A strict-correlation bound on the ground state of five electrons hopping on 11 sites of a Lieb lattice

A finite lattice model has five spin-polarized electrons, at most one per site. The sites are A (0,0), B (2,0), C (0,1), D (2,1), E (0,2), F (1,2), G (2,2), H (3,2), J (4,2), K (0,3), L (2,3):

  A   B
  C   D
  E F G H J
  K   L

The gate-screened pair energy 120(1/r − 1/√(r² + 9)) is rounded to w = 82, 49, 27, 22, 13, 12, 10, 8, 6, 6, 5 at squared distances r² = 1, 2, 4, 5, 8, 9, 10, 13, 16, 17, 20. A neutralizing background, −(5/11)Σ_j w_ij, gives the rounded site energies v = A −103, B −113, C −155, D −180, E −170, F −201, G −212, H −160, J −91, K −116, L −141. With n_i counting the particles on site i, the Hamiltonian is Ĥ = T + Σ v_i n_i + W, where W is the total repulsion and T hops with amplitude −t = −20 along the bonds AC, BD, CE, DG, EF, EK, FG, GH, GL, HJ. E₀ is its lowest eigenvalue.

Bounds are rounded outwards (lower ones down, upper ones up). Gaps come from the printed numbers.

The pair energies are
   B  C  D  E  F  G  H  J  K  L
A 27 82 22 27 22 13  8  5 12  8
B    22 82 13 22 27 22 13  8 12
C       27 82 49 22 10  6 27 13
D          22 49 82 49 22 13 27
E             82 27 12  6 82 22
F                82 27 12 49 49
G                   82 27 22 82
H                      82 10 49
J                          6 22
K                            27

Upper bounds. Without hopping, the best configuration (list of occupied sites) is ADEHL, with repulsion 22 + 27 + 8 + 8 + 22 + 49 + 27 + 12 + 22 + 49 = 246 and site energy −754, so E₀ ≤ −508. A trial vector from diagonalizing 462 states gives E₀ ≤ −605.82, with ⟨n⟩ = A 0.47, B 0.48, C 0.52, D 0.51, E 0.55, F 0.23, G 0.54, H 0.50, J 0.49, K 0.36, L 0.34 (rounding makes them total 4.99). Gaps are relative to the 97.82 that hopping gains.

Lower bounds. For any potential u, Ĥ = (T + Σ (v_i + u_i) n_i) + (W − Σ u_i n_i). The first part describes free fermions, and is at least the sum of its lowest filled levels, which are rounded down here. The second is classical, and is at least its minimum over the 462 configurations.
1. Take u = 0. The filled levels sum to −240.33 − 206.96 − 181.71 − 176.19 − 158.58 = −963.77. The classical minimum is 140, at ABJKL. So E₀ ≥ −823.77 (gap 223%).
2. Take u = −v, which leaves bare hopping. The filled levels sum to −44.94 − 34.65 − 20.00 − 16.04 − 11.10 = −126.73. The classical minimum is 246 − 754 = −508, at ADEHL. So E₀ ≥ −634.73 (gap 30%).
3. Take the mean field of the trial occupations, Σ_{j≠i} w_ij ⟨n_j⟩, rounded and shifted: u = (13, 23, 59, 87, 58, 120, 102, 68, 0, 22, 49). The filled levels sum to −145.29 − 136.70 − 111.54 − 108.77 − 104.46 = −606.76. The classical minimum is 261 − 310 = −49, at ADFHK. So E₀ ≥ −655.76 (gap 51%).
4. Maximize over u, which is Kohn–Sham theory with the strictly correlated functional, and round: u = (5, 22, 57, 90, 74, 119, 125, 68, 0, 17, 50). The filled levels sum to −135.43 − 128.91 − 112.04 − 111.00 − 102.61 = −589.99. The classical minimum is 185 − 226 = −41, at ABEGJ (tied with ADEGJ, ADEHL, BCFGJ, BCFHL, BCGJK and CDFHK). So E₀ ≥ −630.99 (gap 26%).

Before u is rounded, mixtures of the free ground states and of the classical minima share one density, A 0.50, B 0.51, C 0.50, D 0.49, E 0.50, F 0.22, G 0.48, H 0.52, J 0.48, K 0.44, L 0.35 (uncertified; rounding makes them total 4.99). The determinant of the filled levels is itself a trial state, with energy at most −597.7. The gap of 25.17 has two sources: the trial vector lies 5.44 above step 4's sum of levels and 19.73 above its classical minimum. Eight of the vector's likeliest configurations are
configuration | repulsion W | Σu | W − Σu above its minimum | probability
ABEGJ | 185 | 226 | 0 | 0.046
ADEGJ | 253 | 294 | 0 | 0.044
ABEGH | 258 | 294 | 5 | 0.040
BCEGJ | 245 | 278 | 8 | 0.038
ADEHL | 246 | 287 | 0 | 0.038
BCGJK | 180 | 221 | 0 | 0.037
BCGHK | 252 | 289 | 4 | 0.034
BCEGH | 319 | 346 | 14 | 0.032

Changing the hopping, with u optimized anew and each gap relative to that hopping's gain:
t | E₀ ≥, with u = 0 | E₀ ≥, best u | E₀ ≤ | gap
2 | −783.6 | −519.31 | −509.85 | 511%
5 | −786.1 | −537.50 | −520.80 | 130%
15 | −807.3 | −599.57 | −575.82 | 35%
20 | −823.8 | −630.99 | −605.82 | 26%
50 | −968.2 | −820.46 | −792.02 | 10%
200 | −1884.0 | −1770.49 | −1739.77 | 2.5%